Band bottom of a hexagonal array of antidots with plane group p6

A particle in the infinite continuum has H = −∇²/(4π²) + V. The cell is spanned by two unit vectors 120° apart. With centres in fractional coordinates, V = 5 in discs of radius 0.11 centred at (0.15, 0.45), (0.3, 0.85), (0.45, 0.3), (0.55, 0.7), (0.7, 0.15) and (0.85, 0.55); and V = 0 elsewhere. Bound its least energy E₀.

Bounds are rounded outwards (lower ones down, upper ones up), and each term in a sum's upper bound is rounded up. Percentage widths come from the printed numbers.

The discs fill f = 6×π×0.11²/(√3/2) ≈ 0.26336 of the cell. So ⟨V⟩ ≈ 1.3168, its variance is σ² ≈ 4.850, and 0 ≤ E₀ ≤ 1.317. Wave vectors are listed in the reciprocal basis, so exp(2πi G·r) is periodic for integers G = (h, j), and |G|² = (4/3)[h² + hj + j²]. The ground state is periodic, and every wave but the constant has kinetic energy t = |G|² ≥ 4/3. Temple's bound is ⟨V⟩ − σ²/(4/3 − ⟨V⟩) ≥ −293, no better than min V. Capping all those t at 4/3 lowers H to 4/3 + V minus 4/3 times the projector on the constant. So E is a lower bound if 4/3 + V − E is positive, with harmonic mean at least 4/3. At E = 0.29 that mean is 1/(0.26336/(4/3 + 4.71) + 0.73664/(4/3 − 0.29)) ≈ 1.3340.

The Fourier coefficients are V(G) = V f F S, where F = 2J₁(x)/x at x = 2π|G| × radius, and S is the mean of exp(−2πi G·r) over the centres. Let w sum |V(G)|² over a set of equivalent G, so that by Parseval the w total σ². Off the constant, H ≥ t, so by the Schur complement any E below 4/3 with Σ w/(t − E) ≤ ⟨V⟩ − E is a lower bound. Try E = 0.41, with F and w calculated from unrounded values:

G | count | t | x | F | S | w | w/(t − 0.41) ≤
(1, 0) | 6 | 4/3 | 0.80 | 0.922 | −0.224 | 0.4446 | 0.4816
(1, 1) | 6 | 4 | 1.38 | 0.779 | −0.074 | 0.0344 | 0.0096
(2, 0) | 6 | 16/3 | 1.60 | 0.714 | −0.103 | 0.0562 | 0.0115
(1, 2) | 6 | 28/3 | 2.11 | 0.537 | 0.967 | 2.809 | 0.3148
(2, 1) | 6 | 28/3 | 2.11 | 0.537 | −0.214 | 0.1375 | 0.0155
(3, 0) | 6 | 12 | 2.39 | 0.436 | −0.243 | 0.117 | 0.0101
(2, 2) | 6 | 16 | 2.76 | 0.305 | −0.333 | 0.107 | 0.0069
(1, 3) | 6 | 52/3 | 2.88 | 0.266 | −0.333 | 0.0821 | 0.0049
(3, 1) | 6 | 52/3 | 2.88 | 0.266 | 0.074 | 0.00402 | 0.0003

The remaining 1.0582, or 22% of σ², has t ≥ 64/3 and adds at most 0.0506. The total, 0.9058, is under ⟨V⟩ − E ≥ 0.9068, so E₀ ≥ 0.41, which beats 0.29.

Now keep all waves below t = Λ, and write [g] for a function's matrix in them. Schur's bound subtracts ([V²] − [V]²)/(Λ − E) from [V]. Capping the kinetic energy at Λ replaces [V] by [1/(Λ + V − E)]⁻¹ − Λ + E, since a positive g is at least [1/g]⁻¹. Either way, E is a lower bound if t plus that matrix has no eigenvalue below E.

waves | Λ | Ritz (upper) | Schur | capped | width/(⟨V⟩ − E₀) | time
1 | 4/3 | 1.32 | −0.88 | 0.29 | 179% | 3 ms
7 | 4 | 0.87 | 0.15 | 0.55 | 56% | 3 ms
19 | 28/3 | 0.85 | 0.63 | 0.70 | 26% | 4 ms
73 | 28 | 0.745 | 0.728 | 0.729 | 2.8% | 8 ms
199 | 76 | 0.7413 | 0.7377 | 0.7378 | 0.61% | 42 ms
595 | 676/3 | 0.74048 | 0.73974 | 0.73975 | 0.13% | 0.5 s

So 0.73975 ≤ E₀ ≤ 0.74048. The table's percentages take ⟨V⟩ − E₀ as 0.57632. From 73 waves on, the width falls about as Λ^−1.5. The Ritz state has kinetic energy 0.40, and 6.8% of its weight in the discs, which fill 26%.

Second-order perturbation theory has Σw/t ≈ 0.3335 + 0.0086 + 0.0105 + 0.3010 + 0.0147 + 0.0098 + 0.0067 + 0.0047 + 0.0002, plus at most 0.0497. Its energy, in [0.577, 0.628], is provably too low.

At other strengths:

V scaled by | ⟨V⟩ | capped, one wave | E₀ from 199 waves
−1 | −1.317 | −4.096 | [−2.012, −1.999]
0.25 | 0.329 | 0.182 | [0.2860, 0.2865]
1 | 1.317 | 0.290 | [0.7378, 0.7413]
4 | 5.267 | 0.334 | [1.076, 1.089]